Which solvable potential comes closest to a hybrid string potential for strangeonium?

In the continuum in three dimensions, H = −2∇² + V(r), in GeV and GeV⁻¹, for two quarks of mass 0.5, with V(r) = √(1.25 + 0.04r²) + 0.05/r. With n radial nodes, bound the levels (n = 2, ℓ = 1), (n = 3, ℓ = 0), (n = 0, ℓ = 6) and (n = 2, ℓ = 3) by pointwise comparison with solvable potentials. Errors, in brackets, are relative to the kinetic energy.

Bounds are rounded outwards (lower ones down, upper ones up). Errors and the gap come from the printed numbers.

Let U be V plus the centrifugal term. If U − W ≥ c everywhere, min–max puts each level above c plus W's level, and U − W ≤ c puts it below. Each c is proved in interval arithmetic, for rounded parameters. Only some of the forms tried are listed. On each side the last is the best, leaving aside any that barely improves on a simpler one. Errors are measured from the middle of the node count's interval.

For n = 2, ℓ = 1, U = √(1.25 + 0.04r²) + 0.05/r + 4/r², and a validated node count gives 3.05245 < E < 3.05246, with a kinetic energy near 0.806.
- The Pöschl–Teller form, W = 2[α²s(s − 1)/sinh²(αr) − α²b(b + 1) sech²(αr)], has the level 2[−α²(b − s − 2n)²] if b > s + 2n. With α = 0.058, s = 1.98 and b = 24.1: W = 0.0130550112/sinh²(0.058r) − 4.06983448 sech²(0.058r) and U − W ≥ 5.25209, tightest at r ≈ 2.9 and 12. Adding 2[−(0.058·18.12)²] ≈ −2.20903 gives E ≥ 3.0430 (1.2%).
- The pseudoharmonic form, W = 2[s(s − 1)/r² + b²r²], has the level 2[b(4n + 2s + 1)]. With s = 2.01 and b = 0.0662: W = 4.0602/r² + 0.00876488r² and U − W ≤ 1.4193, tightest at r ≈ 9.9. Adding 2[0.0662·13.02] ≈ 1.7238 gives E ≤ 3.144 (11%).
- The trigonometric Rosen–Morse form, W = 2[s(s − 1)α²/sin²(αr) − bα cot(αr)], has the level 2[−b²/(2n + 2s)² + α²(n + s)²] inside a wall at π/α. With α = 0.15, s = 3.1 and b = 3.17: W = 0.29295/sin²(0.15r) − 0.951 cot(0.15r) and U − W ≤ 2.1503, tightest at r ≈ 3.0 and 12. Adding 2[0.765² − (3.17/10.2)²] ≈ 0.9773 gives E ≤ 3.128 (9.4%).
The gap is 11%. This is how far the two best curves lie from U:
r | 1.8 | 3.4 | 11 | 13 | 16
probability inside r | 2% | 15% | 52% | 82% | 99%
Pöschl–Teller, below | 0.017 | 0.001 | 0.003 | 0.002 | 0.048
trigonometric Rosen–Morse, above | 0.395 | 0.010 | 0.015 | 0.011 | 0.422

For n = 3, ℓ = 0, U = √(1.25 + 0.04r²) + 0.05/r, and a validated node count gives 3.2921 < E < 3.2922, with a kinetic energy near 0.894.
- Pöschl–Teller, with α = 0.056, s = 1 and b = 25.8: W = −4.33671168 sech²(0.056r) and U − W ≥ 5.4934, tightest at r ≈ 1.9 and 13. Adding 2[−(0.056·18.8)²] ≈ −2.2168 gives E ≥ 3.276 (1.8%).
- Trigonometric Rosen–Morse, with α = 0.15, s = 2.35 and b = 2.82: W = 0.1427625/sin²(0.15r) − 0.846 cot(0.15r) and U − W ≤ 2.3367, tightest at r ≈ 2.3 and 14. Adding 2[0.8025² − (2.82/10.7)²] ≈ 1.1491 gives E ≤ 3.486 (22%).
- Pseudoharmonic, with s = 1.01 and b = 0.0641: W = 0.0202/r² + 0.00821762r² and U − W ≤ 1.4782, tightest at r ≈ 11. Adding 2[0.0641·15.02] ≈ 1.9256 gives E ≤ 3.404 (13%).

For n = 0, ℓ = 6, U = √(1.25 + 0.04r²) + 0.05/r + 84/r², and a validated node count gives 3.37558 < E < 3.37559, with a kinetic energy near 0.946.
- The Coulomb form, W = 2[s(s − 1)/r² − b/r], has the level 2[−b²/(2n + 2s)²]. With s = 7 and b = 9.5: W = 84/r² − 19/r and U − W ≥ 4.1931, tightest at r ≈ 10. Adding 2[−(9.5/14)²] ≈ −0.9209 gives E ≥ 3.272 (11%).
- Pöschl–Teller, with α = 0.045, s = 6.78 and b = 35.3: W = 0.15871302/sinh²(0.045r) − 5.1896295 sech²(0.045r) and U − W ≥ 6.66851, tightest at r ≈ 8.5. Adding 2[−(0.045·28.52)²] ≈ −3.29423 gives E ≥ 3.3742 (0.15%).
- Trigonometric Rosen–Morse, with α = 0.096, s = 8.97 and b = 9.85: W = 1.3177202688/sin²(0.096r) − 1.8912 cot(0.096r) and U − W ≤ 2.49864, tightest at r ≈ 8.3 and 13. Adding 2[0.86112² − (9.85/17.94)²] ≈ 0.88014 gives E ≤ 3.3788 (0.34%).

For n = 2, ℓ = 3, U = √(1.25 + 0.04r²) + 0.05/r + 24/r², and a validated node count gives 3.54883 < E < 3.54884, with a kinetic energy near 0.998.
- Coulomb, with s = 4 and b = 7.66: W = 24/r² − 15.32/r and U − W ≥ 3.8223, tightest at r ≈ 9.4. Adding 2[−(7.66/12)²] ≈ −0.8149 gives E ≥ 3.007 (54%).
- Pöschl–Teller, with α = 0.049, s = 3.9 and b = 31.5: W = 0.05431062/sinh²(0.049r) − 4.9160475 sech²(0.049r) and U − W ≥ 6.21523, tightest at r ≈ 5.0 and 14. Adding 2[−(0.049·23.6)²] ≈ −2.67452 gives E ≥ 3.5407 (0.82%).
- Pseudoharmonic, with s = 4.01 and b = 0.0618: W = 24.1402/r² + 0.00763848r² and U − W ≤ 1.5511, tightest at r ≈ 12. Adding 2[0.0618·17.02] ≈ 2.1037 gives E ≤ 3.655 (11%).
- Trigonometric Rosen–Morse, with α = 0.11, s = 5.76 and b = 6.92: W = 0.66350592/sin²(0.11r) − 1.5224 cot(0.11r) and U − W ≤ 2.525, tightest at r ≈ 5.1 and 14. Adding 2[0.8536² − (6.92/15.52)²] ≈ 1.0597 gives E ≤ 3.585 (3.6%).

By these comparisons, the step from (n = 2, ℓ = 1) up to (n = 3, ℓ = 0) is between 0.14 and 0.37, which proves their order.